Weighted clusters for the spin-1/2 XXZ model on the pendant-spin martini lattice, J = (−1, −1, −1, −1), Δ = −1.5

Spins 1/2 sit on the infinite martini lattice with one extra site hanging from every site. Its 2D cell has eight sites (A1 to A3, B, C1 to C3, D), and B(0,−1) is B shifted by (0,−1) cells. Each cell's ten bonds form four symmetry classes:
class 1, J₁ = −1: A1–A2, A1–A3, A2–A3 (making triangles)
class 2, J₂ = −1: A1–B(0,−1), A2–B(−1,0), A3–B (making three-arm stars)
class 3, J₃ = −1: A1–C1, A2–C2, A3–C3 (to the pendant sites, making dimers)
class 4, J₄ = −1: B–D (to the pendant sites, making dimers)
H = Σ J (SˣᵢSˣⱼ + SʸᵢSʸⱼ + Δ SᶻᵢSᶻⱼ) counts each bond once, with Δ = −1.5 and ħ = 1. Bound the ground-state energy per site, e.

Bounds are rounded outwards (lower ones down, upper ones up). Unless stated otherwise, gaps and percentages come from the printed numbers.

Let t₁, t₂, t₃, t₄ be the means of ⟨SˣSˣ + SʸSʸ⟩ over each class and z₁, z₂, z₃, z₄ those of ⟨SᶻSᶻ⟩ over each class. Then e = −0.375 t₁ − 0.375 t₂ − 0.375 t₃ − 0.125 t₄ + 0.5625 z₁ + 0.5625 z₂ + 0.5625 z₃ + 0.1875 z₄. One bond splits by its total Sᶻ, with levels −0.875, 0.125, 0.375. Term by term, e ≥ −(5/4) × 0.875 > −1.0938.

Any state bounds e from above. These repeat a unit along the given cell vectors, perhaps with commuting or disjoint gates on top, so that interval arithmetic can evaluate them on the infinite lattice.
optimized unit | repeated by | e ≤
16 unentangled spins | (1,0) (1,−2) | −0.375 + 10⁻⁶
16 spins with 20 commuting gates exp(−iθSᶻSᶻ), one a bond, in local axes | (1,0) (1,−2) | −0.4941
one 16-site cluster | (1,0) (1,−2) | −0.5099
one 16-site cluster joined by two 4-site gates | (1,0) (1,−2) | −0.5253

For Anderson's cluster bound, spread one cell's total couplings, −3 for t₁, −3 for t₂, −3 for t₃, −1 for t₄, 4.5 for z₁, 4.5 for z₂, 4.5 for z₃ and 1.5 for z₄, over the matching terms in a cluster, to make an operator W. Averaged over its symmetry copies, ⟨W⟩ = 8e in the ground state, so e ≥ λ/8 for its lowest eigenvalue λ. The weights can be tuned, and other terms added with weights that cancel over equivalent places, since neither changes that average. These are five of 35 clusters tried with tuned weights, each the best trade-off of bound and simplicity in its size range, except IV, picked as a weaker contrast:
I, A1 with its four neighbours and three further sites: A1, B(0,−1), C1, D(0,−1), A2, A3, A3(0,−1), A2(1,−1)
II, A1 with its four neighbours and five further sites: A1, B(0,−1), C1, D(0,−1), A2, A3, C2, C3, A3(0,−1), A2(1,−1)
III, A1 with its four neighbours and seven further sites: A1, B(0,−1), C1, D(0,−1), A2, A3, C2, C3, A3(0,−1), A2(1,−1), B, B(−1,0)
IV, a class-1 triangle with its six neighbours and three further sites: A1, A2, A3, C1, C2, C3, B, B(−1,0), B(0,−1), D, D(−1,0), D(0,−1)
V, B with its four neighbours and nine further sites: B, D, A3, A1(0,1), A2(1,0), C3, C1(0,1), C2(1,0), A1, A2, A1(1,0), A2(0,1), A3(1,0), A3(0,1)

The table has certified lower bounds on e, with the number of free weights in brackets. The gap is from a row's best bound to the best trial state's energy, relative to that energy's magnitude, 0.5253.
cluster | sites | bonds by class | equal weights | tuned weights | added pair terms | added four-site terms | gap | seconds
I | 8 | 3+3+1+1 | −0.6494 | −0.5548 (4) | −0.5529 (8) | −0.5524 (24) | 5.2% | 0.6
II | 10 | 3+3+3+1 | −0.5808 | −0.5499 (6) | −0.5427 (16) | not run | 3.3% | 0.6
III | 12 | 3+5+3+1 | −0.5558 | −0.5438 (8) | −0.5387 (30) | not run | 2.6% | 2
IV | 12 | 3+3+3+3 | −0.5622 | none free | none free | not run | 7.0% | 0.3
V | 14 | 9+3+3+1 | −0.6115 | −0.5424 (2) | none free | not run | 3.3% | 6
On III, tuned weights close 39% of the gap from −0.5558 and added pair terms 17%. The 10 sites of II beat the 12 of IV by 0.0195.

Number the sites of III from 1 to 12. Each row's terms share its weight evenly.
for | terms | equal weight | mean in a ground state of that W | tuned weight
t₁ | 1–5, 1–6 | −2 | 0.144 | −2.52
t₁ | 5–6 | −1 | 0.160 | −0.48
t₂ | 1–2 | −0.6 | 0.066 | −1.36
t₂ | 2–9, 2–10 | −1.2 | 0.155 | −1.17
t₂ | 5–12, 6–11 | −1.2 | 0.201 | −0.47
t₃ | 1–3 | −1 | 0.419 | −1.56
t₃ | 5–7, 6–8 | −2 | 0.353 | −1.44
t₄ | 2–4 | −1 | 0.316 | −1
z₁ | 1–5, 1–6 | 3 | −0.049 | 3.27
z₁ | 5–6 | 1.5 | −0.086 | 1.23
z₂ | 1–2 | 0.9 | −0.065 | 2.37
z₂ | 2–9, 2–10 | 1.8 | −0.168 | 0.86
z₂ | 5–12, 6–11 | 1.8 | −0.126 | 1.27
z₃ | 1–3 | 1.5 | −0.214 | 2.77
z₃ | 5–7, 6–8 | 3 | −0.194 | 1.73
z₄ | 2–4 | 1.5 | −0.217 | 1.5
Equal weights let z₂ be −0.168 on 2–9 but −0.065 on the equivalent 1–2. Tuning gives these two terms the weights 0.43 and 2.4, and both means become −0.112 in a mixture of the tuned W's lowest states. For total Sᶻ = 0, 1, 2, 3, 4, W's lowest levels are −4.3497, −4.3499, −4.3510, −3.7241, −2.6262, and no other sector goes below the least of them. With these rounded weights, interval Cholesky factorization proves W ≥ −4.3510, so e ≥ −0.5439. The table's −0.5438 comes from a separate certificate, with the weights tuned to seven decimals.

That optimum still tells apart operators that the lattice makes equivalent. Added terms equalize the sets (a), (b) and (c) in turn, each the best of up to four tried, using four of the 22 further free weights.
set | added terms | mean just before its turn | weight
(a) | SˣSˣ + SʸSʸ on 2–7, 2–8 | 0.060 | −0.22
(a) | SˣSˣ + SʸSʸ on 3–11, 3–12 | 0.078 | 0.04
(a) | SˣSˣ + SʸSʸ on 7–11, 8–12 | 0.134 | 0.18
(b) | Sᶻ₁Sᶻ₉, Sᶻ₁Sᶻ₁₀ | 0.073 | −0.3
(b) | Sᶻ₉Sᶻ₁₀ | 0.178 | 0.3
(c) | SˣSˣ + SʸSʸ on 1–9, 1–10 | 0.056 | −0.13
(c) | SˣSˣ + SʸSʸ on 9–10 | 0.179 | 0.13
The 16 earlier weights are now −2.24, −0.76, −1.08, −1.07, −0.85, −1.58, −1.42, −1, 3.11, 1.39, 2.1, 1.31, 1.09, 1.72, 2.78, 1.5. With this rounding, W ≥ −4.3185, so e ≥ −0.5399, a gain of 0.004. With unrounded weights, the three steps bring 29.4%, 29.1% and 41.5% of the gain. The table's −0.5387 comes from a separate certificate, with all 30 free weights tuned to seven decimals.

The best lower bound is the table's entry for III with added pair terms, whose certificate isn't printed. So −0.5387 ≤ e ≤ −0.5253, which is 0.1503 to 0.1637 below the unentangled state's −0.375. Diagonalizing 16 sites with periods (1,0) (1,−2) gives an uncertified −0.5334.
uncertified mean | optimum of cluster III | best trial state | difference × coefficient in e
t₁ | 0.1396 | 0.1333 | 0.0024
t₂ | 0.1340 | 0.1014 | 0.0122
t₃ | 0.3758 | 0.4076 | −0.0119
t₄ | 0.3492 | 0.4034 | −0.0068
z₁ | −0.0619 | −0.0560 | 0.0033
z₂ | −0.1074 | −0.0735 | 0.0191
z₃ | −0.2078 | −0.2125 | −0.0026
z₄ | −0.2096 | −0.2222 | −0.0024
The last column adds up to 0.0133, which differs from cluster III's gap of 0.0134 owing to rounding.

Retuning cluster III, without added terms, at other values of Δ gives these bounds, beside some of its uncertified means:
Δ | e ≥ | z₁ | z₂ | z₃ | z₄
−3 | −0.8447 | −0.08 | −0.19 | −0.24 | −0.24
−2.5 | −0.7368 | −0.07 | −0.18 | −0.23 | −0.23
−2 | −0.6352 | −0.07 | −0.15 | −0.23 | −0.22
−1 | −0.4687 | −0.05 | −0.07 | −0.17 | −0.17
−0.5 | −0.4110 | −0.05 | −0.05 | −0.13 | −0.14
0.5 | −0.3335 | −0.03 | −0.03 | −0.06 | −0.07
Used as a trial state at another Δ, the original ground state has energy e + (−0.375 z₁ − 0.375 z₂ − 0.375 z₃ − 0.125 z₄)(Δ + 1.5), which can't be below that row's bound. Since e ≤ −0.5253, Δ = −0.5 gives 0.375 z₁ + 0.375 z₂ + 0.375 z₃ + 0.125 z₄ ≤ (−0.4110 + 0.5253)/(−1) ≤ −0.114 and Δ = −2.5 gives 0.375 z₁ + 0.375 z₂ + 0.375 z₃ + 0.125 z₄ ≥ (−0.7368 + 0.5253)/1 ≥ −0.212.